Extending a lower bound as orbitals are added: two Be–Be σ bonds and three empty orbitals of Be₃ as a chain with spacing 2.10 Å and an angle of 110°

Be₃, as a chain with spacing 2.10 Å and an angle of 110°. It lies in the yz plane. We keep 4 electrons in 7 localized RHF/6-31G* orbitals, and freeze the other 8. Filled in the mean field: 1 = σ(Be1–Be2), 2 = σ(Be2–Be3). Empty: 3 = px(Be1), 4 = px(Be3), 5 = p(Be3), 6 = σ*(Be1–Be2), 7 = σ*(Be2–Be3).

Let a_p and b_p remove an up and a down electron from orbital p, and E_pq = a_p†a_q + b_p†b_q. Then H = Σ h_pq E_pq + ½ Σ (pq|rs) (E_pq E_rs − δ_qr E_ps) is defined by these rounded integrals, with h_pq = h_qp and (pq|rs) = (qp|rs) = (rs|pq). Any others are set to zero. That can drop small repulsion integrals, apart from their mean field, which we add to h. With that and the rounding, this H is only a model of the active space. Energies are in millihartree.
h11 = −1022, h22 = −1022, h33 = −808, h44 = −808, h55 = −809, h66 = −713, h77 = −713, h12 = −1, h15 = 1, h16 = −48, h17 = −21, h25 = 67, h26 = 21, h27 = 48, h34 = −1, h56 = −21, h57 = 2, h67 = −59
(11|11) = 333, (11|22) = 187, (11|33) = 333, (11|44) = 161, (11|55) = 168, (11|66) = 328, (11|77) = 179, (22|22) = 333, (22|33) = 161, (22|44) = 333, (22|55) = 334, (22|66) = 179, (22|77) = 328, (33|33) = 376, (33|44) = 140, (33|55) = 145, (33|66) = 324, (33|77) = 154, (44|44) = 376, (44|55) = 336, (44|66) = 154, (44|77) = 324, (55|55) = 379, (55|66) = 159, (55|77) = 326, (66|66) = 352, (66|77) = 174, (77|77) = 352
(12|12) = 10, (13|13) = 65, (15|15) = 7, (16|16) = 51, (17|17) = 12, (24|24) = 65, (25|25) = 65, (26|26) = 12, (27|27) = 51, (36|36) = 17, (45|45) = 21, (47|47) = 17, (56|56) = 4, (57|57) = 19, (67|67) = 12
(11|15) = 21, (11|16) = 15, (11|17) = −21, (11|25) = −25, (11|26) = −27, (11|27) = −17, (22|15) = −15, (22|16) = 17, (22|17) = 27, (22|25) = −17, (22|26) = 21, (22|27) = −15, (22|57) = 8, (33|15) = 24, (33|16) = 11, (33|17) = −29, (33|25) = −22, (33|26) = −29, (33|27) = −13, (44|15) = −18, (44|16) = 13, (44|17) = 29, (44|26) = 29, (44|27) = −11, (44|57) = 8, (55|15) = −21, (55|16) = 13, (55|17) = 28, (55|25) = 5, (55|26) = 28, (55|27) = −9, (55|57) = 8, (66|12) = −5, (66|15) = 23, (66|16) = 8, (66|17) = −23, (66|25) = −22, (66|26) = −30, (66|27) = −15, (77|12) = −5, (77|15) = −14, (77|16) = 15, (77|17) = 30, (77|26) = 23, (77|27) = −8, (77|57) = 7
(12|16) = −11, (12|25) = −8, (12|27) = 11, (12|56) = −4, (12|67) = 7, (13|24) = 7, (13|35) = 8, (13|36) = 7, (13|37) = −12, (15|17) = −5, (15|26) = −6, (16|17) = 7, (16|56) = 7, (16|67) = −12, (17|25) = 4, (17|26) = 8, (24|46) = 12, (24|47) = −7, (25|56) = 11, (25|57) = −4, (26|27) = 7, (27|57) = 9, (27|67) = 12

We have numbered the empty orbitals roughly in order of falling occupation, from a preliminary diagonalization of the whole active space. We begin with orbitals 1 to 6, dropping every term of H that has another, and then bring back orbital 7. H, E₀, the operators and the sums over orbitals always refer to the orbitals kept so far.

E₀ is the lowest energy of this finite-basis H for 4 electrons with total spin 0. ⟨H⟩ is linear in the moments γ_pq = ⟨E_pq⟩ and Γ(pq|rs) = ⟨E_pq E_rs⟩ − δ_qr γ_ps, the spin-free one- and two-electron reduced density matrices (RDMs). As H is real, we can take the state to be real, with γ_pq = γ_qp and Γ(pq|rs) = Γ(rs|pq) = Γ(qp|sr). Minimizing ⟨H⟩ over all values of the moments that meet a chosen set of necessary conditions is a semidefinite program, and gives a lower bound (the variational 2-RDM method, or bootstrap).

Our operators are the excitations E_pq, the triplet excitations M_pq = √6 b_p†a_q, the singlet pairs S_pq = b_q a_p + b_p a_q, the triplet pairs T_pq = √6 a_q a_p, the hole pairs S† and T†, and c_p = √2 a_p and c†. The square roots only clear fractions. Averaging a state over all directions of its spin leaves γ and Γ unchanged, so we always do so, for trial states too. Then γ and Γ determine the averages of our operators' products. Normal ordering gives
⟨M_pq†M_rs⟩ = 3δ_pr γ_qs − Γ(qp|rs) − 2Γ(qs|rp)
⟨S_pq†S_rs⟩ = Γ(pr|qs) + Γ(ps|qr)
⟨T_pq†T_rs⟩ = Γ(pr|qs) − Γ(ps|qr)
⟨c_p†c_q⟩ = γ_pq
For holes, add 2δ_pq w_rs + 2δ_rs w_pq − δ_ps w_rq − δ_rq w_ps to each Γ(pq|rs), where w = δ − γ.

The N-representability conditions that we impose are:
- Sum rules, two for the number of electrons and one for the total spin: Σ γ_pp = 4, Σ_r Γ(pq|rr) = 3γ_pq and Σ_r Γ(pr|rq) = 0.
- Box bounds: 0 ≤ γ_pp ≤ 2, 0 ≤ Γ(pp|qq) ≤ 4, and any other γ is within ±1 and Γ within ±2.
- ⟨A†A⟩ ≥ 0 for each single operator A above.
- The square O†O has ⟨O†O⟩ ≥ 0 for every real combination O of the operators in a chosen basis, so that their moment matrix ⟨A†B⟩ is positive semidefinite. It has a block for each type of operator, and the constant 1 counts as type E. Complete blocks give the P (S, T), Q (S†, T†) and G (E, M) conditions.

This H is small enough to diagonalize, so we do that first. To make a trial state, we take the main kets of the exact lowest state, and optimize and round their amplitudes. This trial state, which we don't normalize, gives an upper bound. In its kets, pq creates the singlet pair a_p†b_q† + a_q†b_p†, and pp creates a_p†b_p†.
ψ = 200|11 22⟩ − 32|22 33⟩ − 30|11 44⟩ − 30|11 55⟩ − 16|22 66⟩ + 5|33 44⟩ + 5|33 55⟩ + 3|11 25⟩ + 3|15 26⟩ + 2|11 26⟩ − 2|11 66⟩ − 2|13 24⟩ + 2|44 66⟩ + 2|55 66⟩ − |11 56⟩ − |15 33⟩ + |16 25⟩ − |26 33⟩
Its energy is U ≈ −2728.590, and its correlation energy, counted from its first ket, is 35. The orbitals hold 1.94, 1.91, 0.05, 0.04, 0.04 and 0.01 electrons, each rounded separately. By the gap we mean U minus the lower bound, and by a gain or loss a rise or fall of the lower bound. We also solve with complete blocks beforehand, and use that bound and E₀ to judge our progress and decide when to stop.

We start with the operators that come nearest to annihilating ψ, those whose ⟨A†A⟩ in ψ is under 0.2 times its average over all states with this number and spin:
Block E: all but the constant, E11, E22, E31, E32, E41, E42, E51, E52, E61 and E62
Block M: all but M31, M32, M41, M42, M51, M52, M61 and M62
Block S: all but S11, S12 and S22
Block S†: S11†, S12†, S13†, S14†, S15†, S16†, S22†, S23†, S24†, S25†, S26†
Block T: all but T12, T14, T15 and T23
Block T†: all but T34†, T35†, T36†, T45†, T46† and T56†
Block c: all but c1 and c2
Block c†: c1†, c2†
The bound is then −3280.

At each step we look for single operators or small groups that would rule out the current minimizer, and shortlist them, mainly by cheap estimates that use ψ. We try each candidate by solving again, and keep the one that raises the bound most per operator. Those that we show or work through are picked afterwards: the winner, and a sample that favours large gains and violations. Choices are made before rounding, and ties or very near ties are broken arbitrarily. Gains, losses and computed bounds follow from the rounded gaps, so a very small gain or loss shows as zero. Moments, matrix entries, weights and other diagnostics are each rounded from unrounded values, so they can disagree in the last digits, or show as zero when small. Numbers are computed in floating point unless they are called proved. Proved bounds are rounded outwards, and the windows between them come from the printed numbers, as do percentages. By the minimizer we mean the optimal moments, taken near their analytic centre if they aren't unique.

The dual solution is a certificate: it writes ⟨H⟩ as the bound plus nonnegative terms, such as weighted squares. A term's slack is its value in ψ, so the slacks add up to the gap and show where the bound, or ψ, falls short. In a tight certificate, an operator's square can therefore have a large weight only if the operator nearly annihilates ψ. A certificate's split into squares isn't unique, so squares that we quote in different places can come from different splits.

Step 1. The gap is 551. We try 28 candidates, and show 8.
(a) The minimizer has Γ(16|16) = −2 (−0.15 in ψ; coefficient 51 in ⟨H⟩, counting every term with this moment), γ11 = 2, γ66 = 0, Γ(11|66) = 0 and Γ(16|61) = 0. For O = M16 − 0.6 M61,
⟨O†O⟩ = [3γ66 − 2Γ(11|66) − Γ(16|61)] + 0.36[3γ11 − 2Γ(11|66) − Γ(16|61)] + 3.6Γ(16|16) = 0.00 + 2.16 − 7.20 = −5.04, against 1.6 in ψ.
Adding M61 would constrain Γ(16|16), Γ(15|26), Γ(11|26), γ16 and Γ(16|22), whose box-bound terms have slack 94 + 23 + 1 + 1 + 1 = 120. It gains 100.
(b) The minimizer has γ16 = −1 (0.00 in ψ; coefficient −96 in ⟨H⟩) and γ26 = 1 (0.02 in ψ; coefficient 42 in ⟨H⟩). For A = T15†, B = T25† and C = T56†,
⟨A†A⟩ = 6 − 3γ11 − 3γ55 + Γ(11|55) − Γ(15|51) = 0
⟨A†B⟩ = −3γ12 + Γ(12|55) − Γ(15|52) = 0, ⟨B†B⟩ = 6 − 3γ22 − 3γ55 + Γ(22|55) − Γ(25|52) = 0
⟨A†C⟩ = 3γ16 + Γ(15|56) − Γ(16|55) = −3, ⟨B†C⟩ = 3γ26 + Γ(25|56) − Γ(26|55) = 3, ⟨C†C⟩ = 6 − 3γ55 − 3γ66 + Γ(55|66) − Γ(56|65) = 6
So O = A − B + 0.7C has ⟨O†O⟩ = −5.5, against 3.1 in ψ.
Adding T56† would constrain Γ(15|26), γ16 and γ26, whose box-bound terms have slack 23 + 1 + 1 = 25. It gains 0.
(c) The minimizer has Γ(24|24) = −2 (−0.29 in ψ; coefficient 65 in ⟨H⟩), Γ(25|25) = −2 (−0.29 in ψ; coefficient 65 in ⟨H⟩), Γ(22|22) = 2, Γ(44|44) = 0, Γ(45|45) = 0 and Γ(55|55) = 0. For O = S22 + S44 + S55,
⟨O†O⟩ = 2Γ(22|22) + 2Γ(44|44) + 2Γ(55|55) + 4Γ(24|24) + 4Γ(25|25) + 4Γ(45|45) = 4.00 + 0.00 + 0.00 − 8.00 − 8.00 + 0.00 = −12.00, against 1.9 in ψ.
Adding S22 would constrain Γ(24|24), Γ(25|25) and Γ(26|26), whose box-bound terms have slack 111 + 111 + 24 = 246. It gains 262.
Gains from other candidates: E52 → 80; M52 → 92; M62 → 27; S11 → 229; S66† → 112.
We keep S22, which takes a singlet pair from σ(Be2–Be3). To see why S55 and S22 go together, note that S55|11 55⟩ = S22|11 22⟩. These kets have amplitudes −30 and 200 in ψ, so they cancel in S55 + 0.15 S22. Its square averages to 0.00002 in ψ, against 0.086 for S55 alone. The new certificate has S22 in the square of S44 + S55 + 0.36 S22 + 0.18 S66 + …, with weight 45, and its cross terms with S22 supply all of the coefficient 65 of Γ(24|24) in ⟨H⟩.

Step 2. The gap is 289.1. We try 28 candidates.
Slack in each block or other part of the certificate, leaving out any that rounds to zero: box bounds 271, E 4, M 8, S 4, S† 2.
Terms with most slack, taking at most one from each block: 65(2 + Γ(13|13)) has 110; 51(2 + Γ(16|16)) has 94.
The off-diagonal moments that lower the minimizer's energy most, relative to ψ, are Γ(13|13) = −2 (−0.31 in ψ; coefficient 65 in ⟨H⟩), Γ(16|16) = −2 (−0.15 in ψ; coefficient 51 in ⟨H⟩), Γ(16|22) = −2 (0.00 in ψ; coefficient 34 in ⟨H⟩) and Γ(11|16) = −1.00 (0.00 in ψ; coefficient 30 in ⟨H⟩).
As a check, we then solve for each operator not yet in block E, with these gains: the constant → 1.9; E11 → 2.0; E22 → 1.9; E31 → 111.1; E32 → 0.0; E41 → 1.9; E42 → 23.1; E51 → 37.2; E52 → 0.1; E61 → 89.4; E62 → 23.2.
And for each not yet in block M: M31 → 81.3; M32 → 9.3; M41 → 14.5; M42 → 0.0; M51 → 14.6; M52 → 10.2; M61 → 98.3; M62 → 2.1.
And for each not yet in block S: S11 → 220.5; S12 → 1.9.
And for each not yet in block S†: S33† → 105.4; S34† → 0.0; S35† → 0.0; S36† → 1.6; S44† → 0.0; S45† → 0.0; S46† → 1.1; S55† → 13.2; S56† → 1.1; S66† → 84.8.
And for each not yet in block T: T12 → 2.0; T14 → 0.2; T15 → 0.0; T23 → 0.0.
And for each not yet in block T†: T34† → 0.0; T35† → 0.0; T36† → 1.7; T45† → 0.0; T46† → 1.2; T56† → 1.1.
And for each not yet in block c: c1 → 1.7; c2 → 0.0.
The best of these is also the best of our candidates. We keep S11, which takes a singlet pair from σ(Be1–Be2). Note that S33|22 33⟩ = S11|11 22⟩. These kets have amplitudes −32 and 200 in ψ, so they cancel in S33 + 0.16 S11. Its square averages to 0.0003 in ψ, against 0.10 for S33 alone. The new certificate has S11 in the square of S33 + 0.78 S66 + 0.36 S11 + 0.18 S26 + …, with weight 45, and its cross terms with S11 supply all of the coefficient 65 of Γ(13|13) in ⟨H⟩.

In tables, O combines the new operators, and perhaps some already in the basis, so that its square has a negative average at the minimizer.

Steps 3 to 9, showing only what we keep:
step | gap | add | O | ⟨O†O⟩ | in ψ | gain
3 | 68.6 | E31 | E24 + 0.7 E31 | −1.8 | 0.94 | 25.4
4 | 43.2 | E51 | E26 − 0.7 E51 | −1.9 | 0.87 | 22.4
5 | 20.81 | 1, E11 | E33 + 0.9 E11 − 0.9 E26 − 1.7 | −0.15 | 0.028 | 13.71
6 | 7.10 | E42 | E13 + E24 + 0.3 E31 + 0.3 E42 | −0.23 | 0.062 | 3.27
7 | 3.83 | E52 | E25 − 0.4 E12 + 0.3 E33 + 0.2 E52 | −0.028 | 0.023 | 0.57
8 | 3.26 | E62 | E15 + 0.2 E66 − 0.1 E62 | −0.0059 | 0.013 | 0.52
9 | 2.744 | E61 | E16 − 0.4 E12 − 0.4 E21 + 0.1 E61 | −0.018 | 0.024 | 0.458

With 10 operators added, the gap is 2.286. We stop here, and accept this gap against the 1.164 that complete blocks would leave. We try removing each operator in turn, and drop 63 that add little. We keep these, with a gap of 2.416:
Block E: all but E14, E22, E23, E32, E34, E41, E43, E46 and E64
Block M: M11, M12, M21, M22, M26, M44, M55, M56, M65, M66
Block S: all but S12, S14, S23, S34 and S36
Block T: T16, T25

The sum-of-squares certificate for the conditions that we chose, rounded to rational numbers and verified in exact arithmetic, proves E₀ ≥ −2731.006.

With the trial state, we have proved −2731.006 ≤ E₀ ≤ −2728.590, a window of 2.416, or 6.9% of ψ's correlation energy. Our earlier diagonalization gave E₀ ≈ −2728.746, so the lower bound is off by 2.260 and the upper by 0.156.

Now bring back orbital 7, σ*(Be2–Be3). That can lower E₀, so the last lower bound need not hold.

As before, we first diagonalize H, solve with complete blocks, and make a trial state:
ψ = 200|11 22⟩ − 32|22 33⟩ − 30|11 44⟩ − 29|11 55⟩ − 17|22 66⟩ − 16|11 77⟩ + 5|33 44⟩ + 5|33 55⟩ + 3|11 25⟩ − 3|11 67⟩ + 3|15 26⟩ − 3|17 26⟩ − 3|22 67⟩ + 2|11 26⟩ − 2|11 66⟩ − 2|13 24⟩ − 2|17 22⟩ − 2|22 77⟩ + 2|33 77⟩ + 2|44 66⟩ + 2|55 66⟩ − |11 56⟩ + |11 57⟩ − |15 33⟩ − |17 25⟩ + |17 33⟩ + |17 44⟩ + |22 57⟩ − |26 33⟩ + |66 77⟩
Its energy is U ≈ −2733.281, and its correlation energy, counted from its first ket, is 39. The orbitals hold 1.93, 1.90, 0.05, 0.04, 0.04, 0.02 and 0.01 electrons, each rounded separately.

With the basis that we have, the bound is −4856.

No operator in the basis acts on the new orbital yet. So for as long as box bounds account for over 30% of the gap, we try whole classes of operators that do, and keep the class that gains most per operator if it closes at least a fifth of the gap. The gap is 2123.
Off the diagonal, the energy is lowered most by Γ(17|77) = −2 (0.00 in ψ; coefficient 60 in ⟨H⟩), γ67 = 1 (0.01 in ψ; coefficient −118 in ⟨H⟩) and Γ(17|33) = 2 (0.00 in ψ; coefficient −58 in ⟨H⟩).
add | gain
E17, E27, E37, E47, E57, E67 | 1681
E17, E27, E37, E47, E57, E67, E71, E72, E73, E74, E75, E76, E77 | 2108
E71, E72, E73, E74, E75, E76 | 1578
M17, M27, M37, M47, M57, M67 | 769
M17, M27, M37, M47, M57, M67, M71, M72, M73, M74, M75, M76, M77 | 1358
M71, M72, M73, M74, M75, M76 | 542
S17, S27, S37, S47, S57, S67, S77 | 1240
S17†, S27†, S37†, S47†, S57†, S67†, S77† | 151
T17, T27, T37, T47, T57, T67 | 108
T17†, T27†, T37†, T47†, T57†, T67† | 17
We keep E17, E27, E37, E47, E57 and E67.

The gap is 442.
Off the diagonal, the energy is lowered most by Γ(17|77) = −2 (0.00 in ψ; coefficient 60 in ⟨H⟩), Γ(27|27) = −2 (−0.15 in ψ; coefficient 51 in ⟨H⟩) and γ67 = 0.59 (0.01 in ψ; coefficient −118 in ⟨H⟩).
add | gain
E71, E72, E73, E74, E75, E76 | 378
E71, E72, E73, E74, E75, E76, E77 | 427
M17, M27, M37, M47, M57, M67 | 130
M17, M27, M37, M47, M57, M67, M71, M72, M73, M74, M75, M76, M77 | 426
M71, M72, M73, M74, M75, M76 | 111
S17, S27, S37, S47, S57, S67, S77 | 431
S17†, S27†, S37†, S47†, S57†, S67†, S77† | 30
T17, T27, T37, T47, T57, T67 | 76
T17†, T27†, T37†, T47†, T57†, T67† | 2
We keep E71, E72, E73, E74, E75 and E76.

The gap is 63.6.
Terms with most slack: 13(2 + Γ(27|77)) has 26; 4.3(2 − Γ(17|22)) has 9.
add | gain
E77 | 48.5
M17, M27, M37, M47, M57, M67 | 50.2
M17, M27, M37, M47, M57, M67, M71, M72, M73, M74, M75, M76, M77 | 55.0
M71, M72, M73, M74, M75, M76 | 40.8
S17, S27, S37, S47, S57, S67, S77 | 58.7
S17†, S27†, S37†, S47†, S57†, S67†, S77† | 36.6
T17, T27, T37, T47, T57, T67 | 10.2
T17†, T27†, T37†, T47†, T57†, T67† | 1.2
We keep E77, which counts the electrons in σ*(Be2–Be3).

If a square averages to −v at the minimizer, forcing it up to zero should raise the bound by about kv²/2, where k is its stiffness. A new operator often gains more than that, since it allows other squares too. One extra solve gives the stiffness of every square: 1/k = gᵀ(∇²Φ)⁻¹g, where g is the gradient of that average with respect to the independent moments, and Φ = −μ Σ log det is the interior-point solver's barrier, summed over the blocks and scalar inequalities, at the central path's point with μ = gap/200. These estimates can be a poor guide, so we leave them out at steps where box bounds account for much of the gap.

Step 1. The gap is 15.07. We try 29 candidates, and show 10.
Slack by part: box bounds 0.4, single operators 1.1, E 12.6, M 0.2, S 0.8.
(a) The minimizer has γ67 = 0.044 (0.01 in ψ; coefficient −118 in ⟨H⟩), γ66 = 0.026 and γ77 = 0.037. For O = c6 − 0.9 c7,
⟨O†O⟩ = γ66 + 0.81γ77 − 1.8γ67 = 0.026 + 0.030 − 0.079 = −0.023, against 0.019 in ψ.
Adding c6 and c7 would give the enlarged matrix the lowest eigenvalue −0.013, whose eigenvector's square has stiffness 6800, which suggests a gain of 0.57. They gain 0.40.
(b) The minimizer has Γ(27|27) = −0.37 (−0.15 in ψ; coefficient 51 in ⟨H⟩), Γ(47|47) = −0.03 (0.02 in ψ; coefficient 17 in ⟨H⟩), Γ(22|22) = 1.83, Γ(24|24) = −0.29, Γ(44|44) = 0.05 and Γ(77|77) = 0. For O = S77 + 0.6 S44 + 0.3 S22,
⟨O†O⟩ = 2Γ(77|77) + 0.72Γ(44|44) + 0.18Γ(22|22) + 2.4Γ(47|47) + 1.2Γ(27|27) + 0.72Γ(24|24) = 0.00 + 0.04 + 0.33 − 0.07 − 0.44 − 0.21 = −0.35, against 0.065 in ψ.
Adding S77 would give eigenvalue −0.33 and stiffness 100, so we expect 5.4. It gains 8.19.
(c) The minimizer has Γ(27|72) = 0.037 (0.00 in ψ; coefficient 51 in ⟨H⟩), Γ(17|62) = 0.022 (0.001 in ψ; coefficient 16 in ⟨H⟩), Γ(11|66) = 0.012, Γ(12|67) = −0.002, Γ(16|61) = 0.000 and Γ(22|77) = 0.037. For O = T27 + 0.8 T16,
⟨O†O⟩ = [Γ(22|77) − Γ(27|72)] + 0.64[Γ(11|66) − Γ(16|61)] + 1.6[Γ(12|67) − Γ(17|62)] = 0.000 + 0.008 − 0.038 = −0.030, against 0.0044 in ψ.
Adding T27 would give eigenvalue −0.023 and stiffness 440, so we expect 0.12. It gains 0.36.
Gains from other candidates: E64 → 1.17; M33 → 0.19; M67 → 1.79; M76 → 1.78; S34 → 0.00; S67 → 1.55; T17 → 1.32.
We keep S77, which takes a singlet pair from σ*(Be2–Be3). Since S77 takes an electron from the nearly empty σ*(Be2–Be3), it nearly annihilates ψ, and its square averages to only 0.024 there. The new certificate has S77 in the square of S77 + 0.84 S55 + 0.69 S66 + 0.33 S22 + …, with weight 23, and its cross terms with S77 supply 31 of the coefficient 51 of Γ(27|27) in ⟨H⟩.

Step 2. The gap is 6.88. We try 30 candidates, and show 6.
Terms with most slack: the square of E26 − 0.88 E33 + 0.86 E17 + 1.43 + … with weight 16 has 1.0; the square of T26 with weight 9.0 has 0.37; the square of S66 + 0.93 S55 + 0.75 S77 + 0.63 S26 + … with weight 19 has 0.29.
Off the diagonal, the energy is lowered most by Γ(16|16) = −0.21 (−0.16 in ψ; coefficient 51 in ⟨H⟩), Γ(27|27) = −0.185 (−0.151 in ψ; coefficient 51 in ⟨H⟩), γ67 = 0.019 (0.005 in ψ; coefficient −118 in ⟨H⟩) and Γ(11|15) = −0.04 (0.00 in ψ; coefficient 42 in ⟨H⟩).
add | lowest eigenvector of the enlarged matrix | eigenvalue −v | eigenvector's square in ψ | k | kv²/2 | gain
E46 | 0.7 E47 − 0.7 E46 − 0.1 E74 + 0.05 E45 + … | −0.093 | 0.0070 | 0.41 | <0.01 | 0.36
M33 | 0.9 M33 − 0.3 M12 + 0.2 M22 − 0.2 M21 + … | −0.026 | 0.034 | 36 | 0.01 | 0.25
M67 | 0.7 M44 + 0.7 M67 − 0.3 M66 − 0.1 M55 + … | −0.18 | 0.015 | 18 | 0.29 | 0.39
M76 | 0.7 M44 + 0.6 M76 − 0.1 M55 − 0.1 M56 + … | −0.16 | 0.022 | 20 | 0.26 | 0.36
S67 | 0.7 S67 + 0.4 S55 + 0.3 S66 + 0.3 S33 + … | −0.088 | 0.0076 | 0.061 | <0.01 | 0.93
T46, T47 | 0.7 T47 + 0.7 T46 | −0.068 | 0.0003 | 67 | 0.15 | 0.22
We keep S67, which takes a singlet pair from σ*(Be1–Be2) and σ*(Be2–Be3). Since S67 takes an electron from the nearly empty σ*(Be2–Be3), it nearly annihilates ψ, and its square averages to only 0.0021 there. The new certificate has S67 in the square of S67 + 0.34 S26 − 0.21 S16 + 0.06 S11 + …, with weight 27, and its cross terms with S67 supply 6.7 of the coefficient 14 of Γ(16|17) in ⟨H⟩.

Step 3. The gap is 5.95. We try 30 candidates, and show 9.
Slack by part: single operators 0.5, E 4.6, M 0.2, S 0.6, T 0.1.
add | eigenvector | −v | in ψ | k | kv²/2 | gain
E46 | 0.7 E47 − 0.6 E46 − 0.2 E74 + 0.2 E45 + … | −0.015 | 0.0044 | 0.62 | <0.01 | 0.05
M17 | 0.6 M11 − 0.5 M17 + 0.3 M55 − 0.3 M44 + … | −0.024 | 0.022 | 67 | 0.02 | 0.06
M25 | 0.6 M22 − 0.6 M11 − 0.3 M55 + 0.3 M25 + … | −0.0089 | 0.021 | 100 | <0.01 | 0.04
M27, M72 | 0.8 M27 + 0.4 M22 − 0.3 M26 + 0.3 M55 + … | −0.038 | 0.0072 | 150 | 0.11 | 0.26
S12 | 0.7 S67 − 0.6 S56 − 0.2 S66 + 0.1 S12 + … | −0.019 | 0.015 | 27 | <0.01 | 0.28
S27 | 0.7 S27 + 0.5 S26 − 0.3 S15 − 0.3 S44 + … | −0.023 | 0.0055 | 0.53 | <0.01 | 0.27
S34 | 0.7 S34 + 0.7 S55 − 0.09 S44 + 0.09 S22 + … | −0.040 | 0.0010 | 0.12 | <0.01 | 0.00
S57 | 0.7 S57 − 0.5 S33 + 0.3 S44 − 0.2 S66 + … | −0.047 | 0.0083 | 110 | 0.12 | 0.34
T57 | 0.8 T57 − 0.5 T16 − 0.4 T25 | −0.014 | 0.0019 | 850 | 0.08 | 0.17
We keep S57, which takes a singlet pair from p(Be3) and σ*(Be2–Be3). The new certificate has S57 in the square of S57 − 0.65 S67 + 0.42 S26 − 0.07 S11 + …, with weight 13, and its cross terms with S57 supply −3.8 of the coefficient −10 of Γ(15|17) in ⟨H⟩.

Step 4. The gap is 5.61. We try 31 candidates, and show 7.
add | eigenvector | −v | in ψ | k | kv²/2 | gain
E46 | 0.7 E47 − 0.6 E46 − 0.3 E74 + 0.2 E36 + … | −0.014 | 0.0043 | 0.27 | <0.01 | 0.04
M27, M72 | 0.8 M27 + 0.5 M22 + 0.2 M55 + 0.2 M44 + … | −0.033 | 0.011 | 130 | 0.07 | 0.21
M57 | 0.6 M11 − 0.5 M57 − 0.4 M55 + 0.3 M56 + … | −0.020 | 0.014 | 170 | 0.03 | 0.13
M77 | 0.8 M77 + 0.6 M55 + 0.2 M11 − 0.2 M66 + … | −0.0084 | 0.0058 | 1800 | 0.06 | 0.23
S12 | 0.7 S67 − 0.6 S56 + 0.3 S57 + 0.1 S12 + … | −0.024 | 0.019 | 64 | 0.02 | 0.32
S17 | 0.7 S17 + 0.4 S15 + 0.3 S16 + 0.3 S55 + … | −0.028 | 0.015 | 4.4 | <0.01 | 0.27
S34 | 0.7 S34 + 0.7 S55 − 0.2 S57 + 0.09 S22 + … | −0.043 | 0.0014 | 0.13 | <0.01 | 0.01
We keep S12, which takes a singlet pair from σ(Be1–Be2) and σ(Be2–Be3). The new certificate has S12 in the square of S67 − 0.68 S56 − 0.3 S25 + 0.1 S12 + …, with weight 17, and its cross terms with S12 supply 3.6 of the coefficient 16 of Γ(17|26) in ⟨H⟩.

Steps 5 to 11, showing only what we keep:
step | gap | add | O | ⟨O†O⟩ | in ψ | gain
5 | 5.29 | S17 | S17 + 0.9 S15 | −0.027 | 0.041 | 0.45
6 | 4.84 | M33 | M33 − 0.9 M55 | −0.017 | 0.0048 | 0.41
7 | 4.43 | S27 | S27 − 0.7 S17 − 0.6 S15 | −0.018 | 0.018 | 0.30
8 | 4.13 | M57 | M55 − 0.8 M56 + 0.8 M57 − 0.7 M66 | −0.028 | 0.037 | 0.23
9 | 3.90 | S37 | S13 − 0.9 S37 | −0.030 | 0.0008 | 0.20
10 | 3.70 | M75 | M57 + 0.5 M75 − 0.4 M11 − 0.4 M56 | −0.012 | 0.0058 | 0.18
11 | 3.52 | M16, M25, M52, M61 | M16 − M25 + 0.2 M52 − 0.1 M61 | −0.13 | 0.015 | 0.44

With 27 operators added, the gap is 3.08. We stop here, and accept this gap against the 1.627 that complete blocks would leave. We try removing each operator in turn, and drop E36, E37, E63, E65, E73, M26, M66 and S45, which add little. The gap is then 3.25.

The sum-of-squares certificate for the conditions that we chose, rounded to rational numbers and verified in exact arithmetic, proves E₀ ≥ −2736.54. These are some of its main squares:
weight | operator | slack
166 | E66 + 0.96 E11 + 0.95 E33 − 1.91 + … | 0.32
82 | E13 + 0.16 E31 + 0.05 E53 + 0.03 E42 + … | 0.06
57 | S33 + 0.17 S11 − 0.11 S17 + 0.07 S66 + … | 0.01
52 | S44 − 0.23 S27 + 0.19 S77 + 0.19 S22 + … | 0.01
47 | S55 + 0.41 S77 + 0.19 S22 + 0.11 S26 + … | 0.11
The sum E11 + E33 + E66 counts the electrons in σ(Be1–Be2), px(Be1) and σ*(Be1–Be2) together, and that number fluctuates much less than its parts: its variance is 0.0024 in ψ, against 0.030 for E66 alone.

With the trial state, we have proved −2736.54 ≤ E₀ ≤ −2733.28, a window of 3.26, or 8.4% of ψ's correlation energy. Our earlier diagonalization gave E₀ ≈ −2733.60, so the lower bound is off by 2.94 and the upper by 0.32.

Here is a summary, with the gaps that complete blocks would leave, alone and with the T1 and T2 conditions (⟨O†O + OO†⟩ ≥ 0 for every cubic O):
orbitals | operators kept | gap | with P, Q and G | with T1 and T2 too
6 | 56 | 2.416 | 1.164 | 0.166
7 | 75 | 3.25 | 1.627 | 0.334